A one-dimensional cluster A₂B₂ with contact forces

The real line holds two bosons A of mass 1 and two bosons B of mass 4. H = Σpᵢ²/2mᵢ + Σgᵢⱼδ(xᵢ − xⱼ) over six pairs (ħ = 1), where g(AA) = −1, g(AB) = −4 and g(BB) = −4. Is A₂B₂ stable, and where is the bottom E of its spectrum?

Decimal bounds, including those on the margin of stability, are rounded outwards (lower ones down, upper ones up). Percentages come from the printed bounds.

A pair of reduced mass μ has the cusp exp(−κ|x|), with κ = −μg: κ(AA) = 1 × 1/2 = 1/2, κ(AB) = 4 × 4/5 = 16/5 and κ(BB) = 4 × 2 = 8. So A₂ is bound at −½ × 1/2 × 1 = −1/4, AB is bound at −½ × 16/5 × 4 = −32/5 and B₂ is bound at −½ × 8 × 4 = −16.

Hall–Post: the internal kinetic energy is the sum of the pairs' relative ones with weights (mᵢ + mⱼ)/10, and each weight divides that pair's energy. That gives E ≥ −(1/4)/(1/5) − 4 × (32/5)/(1/2) − 16/(4/5) = −1449/20 = −72.4500.

Barta: E is at least the least Hψ/ψ of any positive ψ. The product ψ of the six cusps cancels every δ, and decays in each gap at the rate a = Σκ of the pairs spanning it. With vᵢ = −∂ᵢ ln ψ/mᵢ, the four orderings up to reflection have
ordering | a | v | Hψ/ψ = −Σ½mv² | probability
AABB | 69/10, 64/5, 72/5 | −69/10, −59/10, −2/5, 18/5 | −4761/200 − 3481/200 − 8/25 − 648/25 = −1349/20 | 0.3377
ABAB | 69/10, 149/10, 72/5 | −69/10, −2, 1/2, 18/5 | −4761/200 − 8 − 1/8 − 648/25 = −1157/20 | 0.2901
ABBA | 69/10, 149/10, 69/10 | −69/10, −2, 2, 69/10 | −4761/200 − 8 − 8 − 4761/200 = −6361/100 | 0.3027
BAAB | 72/5, 149/10, 72/5 | −18/5, −1/2, 1/2, 18/5 | −648/25 − 1/8 − 1/8 − 648/25 = −5209/100 | 0.0695
The least value, in AABB, proves E ≥ −1349/20 = −67.4500. The probabilities go as 1/Πa, halved for ABBA and BAAB with no separate mirror image, and averaging with their unrounded values gives E ≤ −62.4351.

The v need not be a gradient. Squaring ∂ᵢ + mᵢvᵢ proves E ≥ −max Σ½mv² whenever the separation speeds of two neighbours, before and after their exchange, add up to at least −2g: 2 for AA, 8 for AB and 8 for BB. The optimum rounds to this, with v reversed and negated in mirror images.
ordering | v | Σ½mv²
AABB | −6.59, −5.59, −0.48, 3.52 | 62.5797
ABAB | −6.81, −2.26, 0.63, 3.81 | 62.6339
ABBA | −6.82, −2, 2, 6.82 | 62.5124
BAAB | −3.95, −0.5, 0.5, 3.95 | 62.66
In AABB, for instance, AA has 2 × 1 = 2, AB has 5.11 + 2.89 = 8 with ABAB and BB has 2 × 4 = 8. Hence E ≥ −62.66.

For an upper bound, let the rate in a gap depend freely on the two groups that it separates: a = 6.8 for A–AB₂, 14.6 for B–A₂B, 12.4 for A₂–B₂ and 15.2 for AB–AB.
ordering | probability, rounded to sum to 1 | v | Σ½mv² | contacts Σga
AABB | 0.3471 | −6.8, −5.6, −0.55, 3.65 | 66.05 | −6.8 − 49.6 − 58.4 = −114.8
ABAB | 0.2831 | −6.8, −2.1, 0.6, 3.65 | 58.77 | −27.2 − 60.8 − 58.4 = −146.4
ABBA | 0.3039 | −6.8, −2.1, 2.1, 6.8 | 63.88 | −27.2 − 60.8 − 27.2 = −115.2
BAAB | 0.0659 | −3.65, −0.6, 0.6, 3.65 | 53.65 | −58.4 − 15.2 − 58.4 = −132
The unrounded entries give E ≤ −62.4912, and sums of 3, 8 and 24 such functions, with identical particles told apart and then symmetrized, give −62.5083, −62.5211 and −62.5239 (0.90 s).

Against E ≤ −62.5239, relative gaps are 16% for Hall–Post, 7.9% for Barta and 0.088% for the unrounded v, whose bound is −62.5788 (10 ms). Uncertified, the optimum's multipliers (and the trial state) give probability 0.358 (0.351) to AABB, 0.307 (0.304) to ABBA and 0.275 (0.282) to ABAB, the trial state's three likeliest orderings, while ⟨δ⟩ is 3.33 (3.33) for AA, 5.21 (5.19) for AB and 9.60 (9.65) for BB.

The same bound on the fragments gives thresholds of at least −37.4158 for A + AB₂, −65/4 for A₂ + B₂, at least −14.7354 for B + A₂B and −64/5 for AB + AB. So A₂B₂ is stable, by at least 25.1081, or about 40% of |E|.